Temple and Schur bounds for Fe₄ as a cubane

All 4 sites are Fe³⁺ (s = 5/2). H = Σ J Sᵢ·Sⱼ over 6 bonds (model values, cm⁻¹):
J = 34 on 2–4
J = 30 on 1–3, 1–4, 2–3, 3–4
J = 20 on 1–2
Bound E(S), the lowest energy of total spin S, and find the ground state's spin.

Bounds are rounded outwards (lower ones down, upper ones up), and the squared elements w and the terms of Schur's sum are rounded up. Errors and differences come from the printed numbers.

With S(…) summing spins, H is H₀ = 20 S₁·S₂ + 30 S(1,2)·S₄ + 30 S(1,2,4)·S₃ plus V = 4 S₂·S₄. If S(1,2) and S(1,2,4) have spins a and b, H₀ has Kambe's levels ε = −5 a(a+1) + 15 S(S+1) − 437.5. Also 4 S₂·S₄ ≥ −4×(5/2)×(5/2 + 1) = −35.

By Weyl, a sector's nth level is at least its nth ε − 35; ρ is this bound for n = 2. Its first Kambe state has ⟨H⟩ = η ≥ E, where each bond of V adds J × projection factors × the dot product of the groups it joins. V's squared elements w to other states follow from 6j symbols, and only nonzero ones are listed. Temple gives E ≥ η − Σw/(ρ − η) if η < ρ. The Schur complement gives E ≥ L if L < ρ and Σ w/(ε − 35 − L) ≤ η − L.

S = 0, 6 multiplets: (a, b) = (5, 5/2) at ε = −587.5, (4, 5/2) at −537.5, (3, 5/2) at −497.5, (2, 5/2) at −467.5, …
  η = −587.5 + 4×(1/2)×(−15) = −617.5, and ρ = −572.5.
  To (4, 5/2) at −537.5: w = 4²×275/144 < 30.56
  Temple: E ≥ −617.5 − 30.56/45 ≥ −618.180.
  Schur: L = −618.17 works, as 30.56/45.67 ≤ 0.6692 ≤ 0.67.

S = 1, 15 multiplets: (a, b) = (5, 5/2) at ε = −557.5, (5, 7/2) at −557.5, (4, 3/2) at −507.5, (4, 5/2) at −507.5, …
  η = −557.5 + 4×(1/2)×(−15) = −587.5. The lowest ε is degenerate, so Weyl's E ≥ −592.5 stands.

Diagonalization certifies −618.01298 ≤ E(0) ≤ −618.01297. Errors from that upper end, relative to η − E ≈ −617.5 + 618.01297 = 0.51297, with Schur and Ritz keeping the lowest Kambe states exactly:
  Weyl: ≥ −622.5 (875%)
  Temple: ≥ −618.180 (33%)
  1 state: ≥ −618.17 (31%), ≤ −617.5 (100%)
  2 states: ≥ −618.0151 (0.42%), ≤ −618.0050 (1.6%)
  3 states: ≥ −618.01300 (<0.01%), ≤ −618.01287 (0.019%)
Second-order perturbation theory, −617.5 − 30.56/50 ≈ −618.111, is too low by 19% of η − E.

For other spins Weyl gives E(2) ≥ −532.5 from (5, 5/2), E(3) ≥ −442.5 from (5, 5/2), E(4) ≥ −322.5 from (5, 5/2), and no less for the rest. So S = 0 is lowest, by between −592.5 + 618.01297 = 25.51297 and −587.5 + 618.01298 = 30.51298 cm⁻¹.